Model of an ion on sidebands of two modes with a Stark term and a Kerr term: which of two sectors lies lower

A doublet (σz = ±1, σ₊ = σ₋† = |↑⟩⟨↓|) couples to untruncated oscillators a and b. In units of a's quantum,
H = a†a + 1.5b†b + 0.5σz + 0.25σz a†a + 0.5a†²a² + 0.4(a²σ₊ + a†²σ₋) + 0.2(b†σ₊ + bσ₋).
E₁ is the lowest energy among the states that H connects to |0,0,↓⟩ (no quanta in a, none in b), and E₂ the same for |0,0,↑⟩. Enclose E₂ − E₁.

Bounds are rounded outwards (lower ones down, upper ones up), and pivots are rounded down. Gaps come from the printed numbers.

First sector. a²σ₊ annihilates |0,0,↓⟩, and b†σ₊ and a†²σ₋ alternately generate |0,0,↓⟩, |0,1,↑⟩, |2,1,↓⟩, |2,2,↑⟩, |4,2,↓⟩, …. In this chain d(n) = ⟨n|H|n⟩ and β(n) = ⟨n−1|H|n⟩², counting sites from 0.
|2j,j,↓⟩: d(2j) = 2j + 1.5j − 0.5 − 0.25(2j) + 0.5(2j)(2j−1) = 2j² + 2j − 0.5, β(2j) = 0.16(2j)(2j−1).
|2j,j+1,↑⟩: d(2j+1) = 2j + 1.5(j+1) + 0.5 + 0.25(2j) + 0.5(2j)(2j−1) = 2j² + 3j + 2, β(2j+1) = 0.04(j+1).
Thus d = −0.5, 2, 3.5, 7, 11.5, 16, 23.5, 29, … and β = 0, 0.04, 0.32, 0.08, 1.92, 0.12, 4.8, 0.16, ….

Second sector. bσ₋ annihilates |0,0,↑⟩, and a†²σ₋ and b†σ₊ alternately generate |0,0,↑⟩, |2,0,↓⟩, |2,1,↑⟩, |4,1,↓⟩, |4,2,↑⟩, ….
|2j,j,↑⟩: d(2j) = 2j + 1.5j + 0.5 + 0.25(2j) + 0.5(2j)(2j−1) = 2j² + 3j + 0.5, β(2j) = 0.04j.
|2j+2,j,↓⟩: d(2j+1) = (2j+2) + 1.5j − 0.5 − 0.25(2j+2) + 0.5(2j+2)(2j+1) = 2j² + 6j + 2, β(2j+1) = 0.16(2j+2)(2j+1).
Thus d = 0.5, 2, 5.5, 10, 14.5, 22, 27.5, 38, … and β = 0, 0.32, 0.04, 1.92, 0.08, 4.8, 0.12, 8.96, ….

In the first sector, ψ = (50, −4, 1) has Σψ² = 2517 and Σdψ² = −1250 + 32 + 3.5 = −1214.5, and the links subtract 2(200√0.04 + 4√0.32) ≥ 84.5, so ⟨H⟩ ≤ (−1214.5 − 84.5)/2517 ≤ −0.516. For any weight q > 0, a link can lower the energy by at most qψ(n)² + (β/q)ψ(n−1)², by a completed square. So H ≥ diag R, with R(n) = d(n) − q(n) − β(n+1)/q(n+1) and q(0) = 0. In the second sector, q(2j) = 2j and q(2j+1) = 2(2j+2) give
R(2j) = 2j² + 3j + 0.5 − 2j − 0.08(2j+1) = 2j² + 0.84j + 0.42,
R(2j+1) = 2j² + 6j + 2 − 2(2j+2) − 0.02 = 2j² + 2j − 2.02.
Beyond site 3, R(n) ≥ R(5) = 9.98 ≥ x = 0.308, so there the pivots of H − x, eliminated inwards by p(n) = d(n) − x − β(n+1)/p(n+1), are at least q(n). From q(4) = 4, rounding down:
p(3): 9.692 − 0.08/4 → 9.672
p(2): 5.192 − 1.92/9.672 → 4.993
p(1): 1.692 − 0.04/4.993 → 1.683
p(0): 0.192 − 0.32/1.683 → 0.001
All are positive, so E₂ ≥ 0.308 > −0.516 ≥ E₁.

Conversely, for E₂, ψ = (20, −7) has Σψ² = 449 and Σdψ² = 200 + 98 = 298, and the links subtract 2(140√0.32) ≥ 158.39, so ⟨H⟩ ≤ (298 − 158.39)/449 ≤ 0.311. For E₁, q(2j) = 1.6(2j) and q(2j+1) = 1.6(j+1) give
R(2j) = 2j² + 2j − 0.5 − 1.6(2j) − 0.025 = 2j² − 1.2j − 0.525,
R(2j+1) = 2j² + 3j + 2 − 1.6(j+1) − 0.1(2j+1) = 2j² + 1.2j + 0.3.
Beyond site 3, R(n) ≥ R(4) = 5.075 ≥ x = −0.518, and from q(4) = 6.4:
p(3): 7.518 − 1.92/6.4 → 7.218
p(2): 4.018 − 0.08/7.218 → 4.006
p(1): 2.518 − 0.32/4.006 → 2.438
p(0): 0.018 − 0.04/2.438 → 0.001
Hence 0.824 ≤ E₂ − E₁ ≤ 0.311 + 0.518 = 0.829.

With more digits, and the two gaps' sum relative to the splitting of about 0.826:
last site kept | E₁ | E₂ | both gaps/splitting | decided | time
1 | [−0.51656, −0.51589] | [0.3085, 0.3106] | 0.0034 | yes | 7 ms
2 | [−0.5164187, −0.5164153] | [0.309767, 0.309806] | 5.1e-5 | yes | 8 ms
3 | [−0.516416835, −0.516416775] | [0.309774312, 0.309774380] | 1.5e-7 | yes | 8 ms
So 0.82619108 ≤ E₂ − E₁ ≤ 0.82619122 from the last row, against 1 without the coupling. The last row's upper states have ⟨a†a⟩ ≈ 2.67e-4, ⟨b†b⟩ ≈ 0.00683 and ⟨σz⟩ ≈ −0.987, against ⟨a†a⟩ ≈ 0.203, ⟨b†b⟩ ≈ 1.66e-4 and ⟨σz⟩ ≈ 0.797 (uncertified).

With the couplings scaled by λ:
λ | E₂ − E₁
0.25 | [0.987, 0.988]
0.5 | [0.952, 0.953]
0.75 | [0.897, 0.898]
1 | [0.826, 0.827]
1.25 | [0.743, 0.744]
1.5 | [0.652, 0.653]
2 | [0.456, 0.457]